What an optimal T2′ certificate looks like

Example 1: PO⁻ at 1.34 Å (triplet), in 6-31+G

PO⁻, with its nuclei 1.34 Å apart along z. We keep 12 electrons in 24 localized ROHF/6-31+G orbitals of the triplet, and freeze 12 core electrons. Filled in Hartree–Fock: 1 = s(P), 2 = σ(P–O), 3 = πx(P–O), 4 = πy(P–O), 5 = sp(O). Half filled: 6 = πx*(P–O), 7 = πy*(P–O). Empty: 8 = σ*(P–O). Outer (empty, and beyond the valence shells): 9–16 = s, s′, px, py, pz, px′, py′, pz′ on P; 17–24 = s, s′, px, py, pz, px′, py′, pz′ on O.

H is the Hamiltonian in these orbitals, defined by its integrals rounded to doubles, and E₀ is its lowest triplet energy, in this finite basis and not the continuum. Energies are in millihartree, measured from the Hartree–Fock energy, rounded to −415.40896 hartree. Hartree–Fock means the solution that our iterations reach, which need not be the lowest. Bounds are proved, rounding errors included, and other numbers are only computed. The bounds are rounded outwards, and the windows between them come from the printed numbers. A solve can stop short of its optimum, usually by under 0.1 millihartree, so two solves of the same program can differ slightly.

A lower bound L comes from a semidefinite program that writes H − L as a sum of squares, plus terms that vanish at this electron number and spin. The P, Q and G conditions supply the squares O†O in which O is a sum of terms a_p a_q (P), of terms a†_p a†_q (Q), or of terms a†_p a_q and a constant (G). The T2′ condition supplies (C + u)†(C + u) + (C + v)(C + v)†, whose three-body parts cancel. Here C is a sum of cubic terms a†_p a_q a_r, and u and v are sums of single annihilators. We take the state with S_z = S, and use the terms of T2′ that change S_z by ½. The dual program minimizes the energy over one- and two-electron density matrices that give the vanishing terms a zero mean and no allowed square a negative one. No real state need have these relaxed density matrices. A square's mean is a quadratic form in its coefficients, so each condition says that this form's matrix has no negative eigenvalue. To write it, we normal-order the terms with respect to Hartree–Fock, and count distinct products of spin-orbital operators as orthonormal.

An upper bound comes from a trial state, for which we try two or more choices of orbitals and starting point, suggested by a rough solve with T2′, and keep the most promising. Apart from the bound, we compute the state's second-order perturbation correction, from a random sample of its terms if there are too many to sum. After the rough solve, each solve starts near the trial state's density matrices or from an earlier solution, so a relaxed value that hardly affects the lower bound can stay too close to the trial state's.

A selected-CI trial state of about 1 million determinants in natural orbitals gives E₀ ≤ −183.8, and second-order perturbation theory would lower its energy by 0.50. P, Q and G give E₀ ≥ −227.6, so the window between the bounds is 43.8 wide. Adding T2′ gives E₀ ≥ −185.6, a window of 1.8.

Where the energy is. The pair energy of two occupied orbitals is the mean of the terms of H that move an electron from each into the empty orbitals.
pair (a selection) | in the trial state | relaxed, with P, Q and G | relaxed, with T2′ too
1,1: s(P), s(P) | −7.1 | −10.1 | −7.2
1,2: s(P), σ(P–O) | −1.5 | −2.6 | −1.5
1,6: s(P), πx*(P–O) | −3.4 | −5.0 | −3.4
2,2: σ(P–O), σ(P–O) | −8.5 | −12.1 | −8.7
2,4: σ(P–O), πy(P–O) | −9.8 | −12.5 | −10.0
2,5: σ(P–O), sp(O) | −6.8 | −5.6 | −6.9
3,5: πx(P–O), sp(O) | −11.1 | −13.2 | −11.2
4,4: πy(P–O), πy(P–O) | −6.2 | −8.0 | −6.3
4,7: πy(P–O), πy*(P–O) | −2.9 | −3.7 | −2.9
5,5: sp(O), sp(O) | −11.0 | −15.4 | −11.2
5,7: sp(O), πy*(P–O) | −2.6 | −3.0 | −2.7
6,7: πx*(P–O), πy*(P–O) | −2.4 | −3.7 | −2.5

Where the slack is. The certificate isn't unique, since a conserved quantity such as N̂ times an annihilator can be moved between C and u and v. We move all of those out of C, which makes its coefficients traceless. A block's weight is the sum of its squared coefficients, its rank counts its orthogonal squares that weigh over 1 millihartree, and its slack is the mean of its squares in the trial state. The slacks add up to the window, apart from rounding. With T2′, the ranks can depend on how many squares our solver starts with, and need not be what the optimum requires. With P, Q and G alone:
block | rank | weight | slack
same-spin P | 272 | 19000 | 3.68
opposite-spin P | 305 | 22000 | 5.99
same-spin Q | 7 | 220 | 0.33
opposite-spin Q | 16 | 1700 | 3.42
spin-conserving G | 187 | 25000 | 24.96
spin-flip G | 140 | 6800 | 5.35
With T2′:
block | rank | weight | slack
same-spin P | 176 | 8100 | 0.01
opposite-spin P | 182 | 10000 | 0.03
same-spin Q | 0 | under 1 | 0.00
opposite-spin Q | 4 | 150 | 0.02
spin-conserving G | 37 | 1500 | 0.16
spin-flip G | 57 | 1200 | 0.01
T2′ | 57 | 26000 | 1.49

Dressed annihilators. The Hartree–Fock state is annihilated by a_s if s is empty and by a†_s if s is filled. So call a_s the leading term of s, in u if s is empty and in v if it is filled. Let Z be the Gram matrix of the T2′ squares' coefficients, and let W be its block on the leading terms. Column s of Z W⁻¹ defines a square τ_s with the coefficient 1 on the leading term of s and 0 on the other leading terms. Here W is nearly singular, so in forming the τ_s we don't count the leading terms of 6↑, 7↑, 10↑ and 13↑. With no repulsion, W could be f − μ on the empty orbitals and μ − f on the filled ones, for the Fock matrix f and a Fermi level μ. The table compares them, for the valence orbitals and one outer orbital of each type. It then gives, in thousandths, the trial state's mean of the leading term's square alone (n_s or 1 − n_s, for one spin), its mean of τ_s, and the mean of τ_s at the relaxed density matrices of P, Q and G, where a negative value is a violation. We start the solver with each W_ss near |f_ss − μ|. We stop it once the bound has settled, so a W_ss that hardly affects the bound can still be well off its optimal value.
orbital (a selection) | f_ss | W_ss | leading term alone | τ_s | τ_s, relaxed
1↑ s(P) | −435 | 408 | 13.2 | 0.19 | −9.4
1↓ s(P) | −313 | 225 | 18.4 | 0.42 | −12.4
2↑ σ(P–O) | −1060 | 909 | 9.4 | 0.10 | −4.1
2↓ σ(P–O) | −1031 | 796 | 9.4 | 0.12 | −4.0
3↑ πx(P–O) | −378 | 302 | 12.7 | 0.18 | −6.2
3↓ πx(P–O) | −278 | 152 | 27.5 | 0.49 | −8.8
4↑ πy(P–O) | −378 | 302 | 12.7 | 0.18 | −6.2
4↓ πy(P–O) | −278 | 152 | 27.5 | 0.49 | −8.8
5↑ sp(O) | −516 | 403 | 12.7 | 0.21 | −6.5
5↓ sp(O) | −466 | 278 | 14.1 | 0.34 | −6.2
6↑ πx*(P–O) | −40 | 45 | 20.5 | – | –
6↓ πx*(P–O) | 308 | 71 | 18.6 | 0.40 | −10.0
7↑ πy*(P–O) | −40 | 45 | 20.5 | – | –
7↓ πy*(P–O) | 308 | 71 | 18.6 | 0.41 | −10.1
8↑ σ*(P–O) | 695 | 305 | 14.4 | 0.21 | −9.8
8↓ σ*(P–O) | 733 | 431 | 12.5 | 0.18 | −6.1
9↑ outer s(P) | 733 | 388 | 6.2 | 0.06 | −0.6
11↑ outer px(P) | 541 | 241 | 15.8 | 0.41 | −3.6
17↑ outer s(O) | 1009 | 628 | 5.8 | 0.06 | −2.6
19↑ outer px(O) | 752 | 390 | 10.0 | 0.08 | −1.6

Off the diagonal, for spin up:
orbitals (a selection) | f_st | W_st
2,5 (occupied) | −276 | 222
1,2 (occupied) | −167 | 142
1,5 (occupied) | 45 | −40
17,18 (empty) | −617 | −544
21,24 (empty) | −520 | −441
19,22 (empty) | −495 | −398
9,18 (empty) | −310 | −280

Double excitations. If the state has the amplitude t on the excitation i↑ j↓ → a↑ b↓, then to first order τ_a needs the term −t a†_b↓ a_j↓ a_i↑ and τ_i the term t a†_j↓ a_b↓ a_a↑, in order to vanish on it. First-order perturbation theory with the diagonal of f gives t = −(ai|bj)/Δ, where Δ = f_aa + f_bb − f_ii − f_jj. The trial state's counterpart is ⟨a†_a↑ a†_b↓ a_j↓ a_i↑⟩.
i,j → a,b (a selection) | (ai|bj) | Δ | first-order t | trial state | coefficient in τ_a | in τ_i
1,1 → 9,9: s(P), s(P) → outer s(P), outer s(P) | 41 | 2250 | −0.018 | −0.028 | 0.030 | −0.022
1,1 → 12,7: s(P), s(P) → outer py(P), πy*(P–O) | −31 | 1597 | 0.019 | 0.027 | −0.039 | 0.030
2,2 → 8,8: σ(P–O), σ(P–O) → σ*(P–O), σ*(P–O) | 117 | 3519 | −0.033 | −0.035 | 0.037 | −0.038
2,4 → 8,7: σ(P–O), πy(P–O) → σ*(P–O), πy*(P–O) | 76 | 2341 | −0.032 | −0.032 | 0.035 | −0.035
3,3 → 19,6: πx(P–O), πx(P–O) → outer px(O), πx*(P–O) | 55 | 1716 | −0.032 | −0.029 | 0.028 | −0.033
3,3 → 19,19: πx(P–O), πx(P–O) → outer px(O), outer px(O) | 76 | 2193 | −0.035 | −0.031 | 0.032 | −0.027
3,4 → 19,20: πx(P–O), πy(P–O) → outer px(O), outer py(O) | 60 | 2193 | −0.027 | −0.022 | 0.023 | −0.019
4,3 → 12,6: πy(P–O), πx(P–O) → outer py(P), πx*(P–O) | −25 | 1505 | 0.017 | 0.021 | −0.029 | 0.022
4,4 → 12,7: πy(P–O), πy(P–O) → outer py(P), πy*(P–O) | −32 | 1505 | 0.021 | 0.030 | −0.036 | 0.029
5,4 → 17,7: sp(O), πy(P–O) → outer s(O), πy*(P–O) | 44 | 2111 | −0.021 | −0.021 | 0.021 | −0.025
5,5 → 17,17: sp(O), sp(O) → outer s(O), outer s(O) | 62 | 3026 | −0.020 | −0.022 | 0.021 | −0.024
5,5 → 21,21: sp(O), sp(O) → outer pz(O), outer pz(O) | 67 | 2565 | −0.026 | −0.026 | 0.027 | −0.020
6,1 → 11,9: πx*(P–O), s(P) → outer px(P), outer s(P) | 37 | 1663 | −0.022 | −0.032 | 0.033 | –
7,3 → 20,6: πy*(P–O), πx(P–O) → outer py(O), πx*(P–O) | −34 | 1378 | 0.025 | 0.023 | −0.025 | –
7,4 → 12,12: πy*(P–O), πy(P–O) → outer py(P), outer py(P) | 23 | 1461 | −0.016 | −0.022 | 0.022 | –
7,4 → 20,7: πy*(P–O), πy(P–O) → outer py(O), πy*(P–O) | −40 | 1378 | 0.029 | 0.032 | −0.034 | –

Other terms. These are the largest coefficients of a†_p↓ a_q↓ a_r↑ in some of the τ_s for spin up. Before each we give the integral (sr|pq), to which its product with a†_s contributes.

τ_1, led by s(P):
p,q,r | (sr|pq) | coefficient
9,13,1: outer s(P), outer pz(P), s(P) | −34 | 0.08
1,1,8: s(P), s(P), σ*(P–O) | −38 | 0.07
1,1,1: s(P), s(P), s(P) | 484 | −0.07
1,8,1: s(P), σ*(P–O), s(P) | −38 | 0.06
1,7,7: s(P), πy*(P–O), πy*(P–O) | 61 | −0.06
1,6,6: s(P), πx*(P–O), πx*(P–O) | 61 | −0.06
13,8,13: outer pz(P), σ*(P–O), outer pz(P) | −14 | 0.06
9,10,1: outer s(P), outer s′(P), s(P) | −70 | 0.06

τ_9, led by outer s(P):
p,q,r | (sr|pq) | coefficient
1,1,1: s(P), s(P), s(P) | −84 | −0.07
5,5,5: sp(O), sp(O), sp(O) | −89 | −0.04
10,9,10: outer s′(P), outer s(P), outer s′(P) | 18 | −0.03
14,11,10: outer px′(P), outer px(P), outer s′(P) | 19 | −0.03
15,12,10: outer py′(P), outer py(P), outer s′(P) | 19 | −0.03
16,13,10: outer pz′(P), outer pz(P), outer s′(P) | 19 | −0.03
9,1,1: outer s(P), s(P), s(P) | 41 | 0.03
7,1,12: πy*(P–O), s(P), outer py(P) | 41 | 0.03

τ_17, led by outer s(O):
p,q,r | (sr|pq) | coefficient
5,5,5: sp(O), sp(O), sp(O) | −156 | −0.08
1,1,1: s(P), s(P), s(P) | 4 | 0.03
18,17,18: outer s′(O), outer s(O), outer s′(O) | 35 | 0.03
19,17,19: outer px(O), outer s(O), outer px(O) | 35 | 0.03
20,17,20: outer py(O), outer s(O), outer py(O) | 35 | 0.03
24,21,24: outer pz′(O), outer pz(O), outer pz′(O) | 11 | −0.03
24,21,5: outer pz′(O), outer pz(O), sp(O) | 40 | 0.03
22,19,5: outer px′(O), outer px(O), sp(O) | 46 | 0.03

τ_20, led by outer py(O):
p,q,r | (sr|pq) | coefficient
23,20,4: outer py′(O), outer py(O), πy(P–O) | 66 | 0.04
1,1,7: s(P), s(P), πy*(P–O) | −3 | −0.04
4,4,7: πy(P–O), πy(P–O), πy*(P–O) | 86 | 0.04
15,12,20: outer py′(P), outer py(P), outer py(O) | −35 | 0.04
23,20,20: outer py′(O), outer py(O), outer py(O) | −96 | 0.04
4,4,4: πy(P–O), πy(P–O), πy(P–O) | −117 | −0.04
23,20,7: outer py′(O), outer py(O), πy*(P–O) | −42 | −0.04
22,19,4: outer px′(O), outer px(O), πy(P–O) | 57 | 0.04

How the squares rebuild H. The term a†_s↑ a†_p↓ a_q↓ a_r↑ has the coefficient (sr|pq) in H. The T2′ squares supply it through products of a cubic term with a single operator from u or v, which can carry any of the four indices, and through products of two cubic terms. Up to rounding, the parts in each row add up to the integral.
integral (a selection) | value | single s | single r | single p | single q | two cubic terms | P | Q and G
(2,3|2,3) | 86 | 24 | 7 | 29 | 6 | 5 | 0 | 15
(2,8|2,8) | 117 | 31 | 16 | 28 | 19 | 9 | 0 | 14
(2,8|20,23) | 62 | 23 | 11 | 1 | 13 | 10 | 0 | 6
(3,5|3,5) | 64 | 4 | 16 | 7 | 17 | 1 | 0 | 20
(3,6|4,7) | 74 | 16 | 2 | 14 | 7 | 29 | 0 | 6
(3,19|3,19) | 76 | 8 | 19 | 4 | 23 | 10 | 2 | 10
(3,19|22,19) | 66 | 3 | 8 | 6 | −1 | 30 | 2 | 17
(4,7|4,7) | 91 | 25 | 2 | 19 | 9 | 29 | 0 | 7
(4,7|20,23) | 64 | 9 | 2 | 4 | 18 | 24 | 0 | 8
(20,23|20,23) | 90 | 2 | 14 | 3 | 21 | 14 | 33 | 2
(21,24|21,24) | 74 | 1 | 7 | −1 | 11 | 5 | 51 | 0

Example 2: the carbon dioxide anion, in 6-31G

The definitions and methods carry over from above, with every symbol now referring to this example.

The carbon dioxide anion (CO₂⁻, SMILES O=[C][O-], with its heavy atoms numbered from the left). Its nuclei are fixed at these points, in Å:
O1 0 −1.153 0.133
C 0 0 −0.355
O3 0 1.153 0.133
We keep 17 electrons in 24 delocalized ROHF/6-31G orbitals of the doublet, and freeze 6 core electrons. They are named by their main parts. Filled in Hartree–Fock: 1 = sp(O1) + σ(O1–C) + σ(C–O3) + sp(O3), 2 = sp(O1) + σ(O1–C) − σ(C–O3) − sp(O3), 3 = sp(O1) − σ(O1–C) − σ(C–O3) + sp(O3), 4 = sp(O1) − σ(O1–C) + π(O1–C) + σ(C–O3) − π(C–O3) − sp(O3), 5 = π(O1–C) + π(C–O3), 6 = πx(O1–C) + πx(C–O3), 7 = π(O1–C) − π(C–O3), 8 = πx(O1–C) − πx(C–O3). Half filled: 9 = σ*(O1–C–O3). Empty: 10 = πx*(O1–C–O3), 11 = σ*(O1–C) − σ*(C–O3), 12 = σ*(O1–C) + σ*(C–O3). Outer (empty, and beyond the valence shells): 13–16 = s, px, py, pz on O1; 17–20 = s, px, py, pz on C; 21–24 = s, px, py, pz on O3.

H is the Hamiltonian in these orbitals, defined by its integrals rounded to doubles, and E₀ is its lowest doublet energy, in this finite basis and not the continuum. Energies are in millihartree, measured from the Hartree–Fock energy, rounded to −187.48127 hartree.

A selected-CI trial state of about 500,000 determinants in localized orbitals gives E₀ ≤ −334.4, and second-order perturbation theory would lower its energy by 7.4. P, Q and G give E₀ ≥ −428.0, so the window between the bounds is 93.6 wide. Adding T2′ gives E₀ ≥ −344.9, a window of 10.5.

Where the energy is.
pair (a selection) | in the trial state | relaxed, with P, Q and G | relaxed, with T2′ too
3,4 | −10.1 | −14.3 | −10.8
3,6 | −9.4 | −12.9 | −9.9
4,6 | −11.4 | −13.4 | −11.9
4,8 | −11.7 | −14.2 | −12.4
6,6 | −9.4 | −12.2 | −9.7
7,8 | −15.7 | −19.0 | −16.8
8,8 | −14.4 | −18.2 | −14.9

Where the slack is. With P, Q and G alone:
block | rank | weight | slack
same-spin P | 170 | 14000 | 6.28
opposite-spin P | 207 | 15000 | 10.25
same-spin Q | 22 | 840 | 2.17
opposite-spin Q | 40 | 3300 | 7.84
spin-conserving G | 236 | 36000 | 57.02
spin-flip G | 171 | 7500 | 9.96
With T2′:
block | rank | weight | slack
same-spin P | 56 | 1200 | 0.01
opposite-spin P | 76 | 3600 | 0.08
same-spin Q | 0 | under 1 | 0.00
opposite-spin Q | 6 | 530 | 0.09
spin-conserving G | 20 | 2900 | 1.89
spin-flip G | 13 | 120 | 0.00
T2′ | 51 | 37000 | 8.39

Dressed annihilators. Here W is nearly singular, so in forming the τ_s we don't count the leading term of 10↑.
orbital (a selection) | f_ss | W_ss | leading term alone | τ_s | τ_s, relaxed
1↑ | −1173 | 1048 | 6.3 | 0.21 | −4.0
1↓ | −1143 | 976 | 7.0 | 0.25 | −5.7
2↑ | −1080 | 958 | 7.2 | 0.23 | −4.6
2↓ | −1052 | 887 | 7.9 | 0.27 | −6.2
3↑ | −480 | 443 | 10.9 | 0.51 | −7.1
3↓ | −442 | 356 | 13.2 | 0.71 | −10.6
4↑ | −382 | 350 | 13.3 | 0.54 | −6.8
4↓ | −345 | 271 | 17.5 | 0.84 | −9.9
5↑ | −384 | 347 | 9.8 | 0.51 | −4.6
5↓ | −301 | 237 | 22.1 | 0.99 | −12.0
6↑ | −342 | 359 | 23.9 | 0.85 | −13.6
6↓ | −327 | 265 | 20.9 | 0.95 | −12.6
7↑ | −215 | 195 | 14.4 | 0.79 | −5.2
7↓ | −171 | 112 | 22.9 | 1.48 | −0.5
8↑ | −181 | 203 | 29.3 | 1.36 | −11.9
8↓ | −174 | 125 | 27.1 | 1.60 | −8.7
9↑ | −101 | 94 | 17.0 | 1.10 | 6.2
9↓ | 410 | 23 | 31.3 | 2.01 | −13.0
10↑ | 495 | 27 | 44.3 | – | –
10↓ | 530 | 137 | 34.7 | 1.10 | −20.0
11↑ | 918 | 380 | 19.2 | 0.75 | −10.4
11↓ | 937 | 463 | 16.4 | 0.59 | −10.6
12↑ | 1117 | 579 | 14.6 | 0.49 | −10.0
12↓ | 1183 | 678 | 10.0 | 0.32 | −4.8
13↑ | 2109 | 1548 | 3.6 | 0.13 | −0.9
14↑ | 1514 | 967 | 5.6 | 0.19 | −1.6
17↑ | 1002 | 540 | 4.8 | 0.31 | −1.3
18↑ | 972 | 510 | 2.0 | 0.23 | −1.3

Off the diagonal, for spin up:
orbitals (a selection) | f_st | W_st
5,9 (occupied) | −73 | 73
3,9 (occupied) | −44 | 42
3,5 (occupied) | −19 | 11
4,7 (occupied) | −14 | 0
12,19 (empty) | −248 | −184
21,23 (empty) | −191 | −194
11,17 (empty) | 187 | 154
12,15 (empty) | −142 | −108

Double excitations.
i,j → a,b (a selection) | (ai|bj) | Δ | first-order t | trial state | coefficient in τ_a | in τ_i
3,3 → 10,10 | 42 | 1947 | −0.022 | −0.023 | – | −0.032
3,3 → 11,11 | 59 | 2777 | −0.021 | −0.022 | 0.028 | −0.027
3,6 → 11,10 | −52 | 2255 | 0.023 | 0.022 | −0.026 | 0.027
4,4 → 12,12 | 71 | 3027 | −0.023 | −0.023 | 0.030 | −0.027
4,5 → 12,9 | 56 | 2210 | −0.025 | −0.027 | 0.030 | −0.030
4,6 → 12,10 | −63 | 2356 | 0.027 | 0.024 | −0.030 | 0.028
6,3 → 10,9 | −33 | 1689 | 0.020 | 0.022 | – | 0.028
6,3 → 10,11 | −52 | 2216 | 0.023 | 0.023 | – | 0.029
6,4 → 10,12 | −63 | 2365 | 0.027 | 0.027 | – | 0.029
6,5 → 10,9 | −68 | 1548 | 0.044 | 0.045 | – | 0.061
6,6 → 10,10 | 103 | 1694 | −0.061 | −0.065 | – | −0.086
7,7 → 11,9 | −31 | 1714 | 0.018 | 0.023 | −0.024 | 0.025
7,7 → 11,11 | 49 | 2241 | −0.022 | −0.024 | 0.030 | −0.032
7,8 → 11,10 | 52 | 1837 | −0.028 | −0.028 | 0.035 | −0.039
8,2 → 10,11 | 51 | 2665 | −0.019 | −0.020 | – | −0.023
8,4 → 10,9 | −44 | 1431 | 0.031 | 0.033 | – | 0.043
8,4 → 10,11 | −45 | 1958 | 0.023 | 0.020 | – | 0.028
8,7 → 10,9 | −54 | 1257 | 0.043 | 0.052 | – | 0.065
8,7 → 10,11 | 52 | 1784 | −0.029 | −0.028 | – | −0.039
8,8 → 10,10 | 103 | 1380 | −0.075 | −0.084 | – | −0.107
9,3 → 10,10 | 22 | 1568 | −0.014 | −0.025 | – | −0.029
9,6 → 10,9 | −15 | 1333 | 0.011 | 0.032 | – | 0.026
9,7 → 12,9 | −35 | 1799 | 0.019 | 0.025 | −0.028 | 0.026
9,8 → 12,10 | 52 | 1922 | −0.027 | −0.029 | 0.035 | −0.033

Other terms.

τ_7:
p,q,r | (sr|pq) | coefficient
5,9,7 | −63 | 0.08
7,9,5 | −86 | 0.08
15,15,11 | 69 | −0.07
23,23,11 | −69 | 0.07
2,7,2 | 68 | −0.07
3,4,11 | 74 | −0.07
7,5,11 | 78 | −0.07
5,7,11 | 78 | −0.07

τ_12:
p,q,r | (sr|pq) | coefficient
1,2,9 | 97 | 0.08
5,7,9 | 82 | 0.07
3,4,9 | 82 | 0.07
2,1,9 | 97 | 0.07
16,16,9 | 81 | 0.07
24,24,9 | −81 | −0.07
4,3,9 | 82 | 0.07
7,5,9 | 82 | 0.07

How the squares rebuild H.
integral (a selection) | value | single s | single r | single p | single q | two cubic terms | P | Q and G
(1,2|1,2) | 231 | 28 | 20 | 30 | 24 | 59 | 0 | 71
(1,2|8,10) | 128 | 20 | 3 | 20 | 22 | 41 | 0 | 22
(1,2|11,12) | 139 | 23 | 14 | 12 | 21 | 51 | 0 | 18
(3,4|3,4) | 221 | 26 | 24 | 31 | 33 | 76 | 0 | 31
(3,4|11,12) | 107 | 12 | 8 | 7 | 14 | 50 | 0 | 15
(5,7|9,7) | −86 | −6 | −15 | −2 | −20 | −33 | 0 | −10
(6,8|10,8) | 134 | 6 | 15 | 29 | 22 | 42 | 0 | 20
(6,10|6,10) | 103 | 32 | 3 | 24 | 10 | 21 | 1 | 14
(8,10|8,10) | 103 | 23 | 3 | 15 | 12 | 34 | 1 | 16
(11,12|11,12) | 97 | 6 | 19 | 8 | 16 | 32 | 4 | 12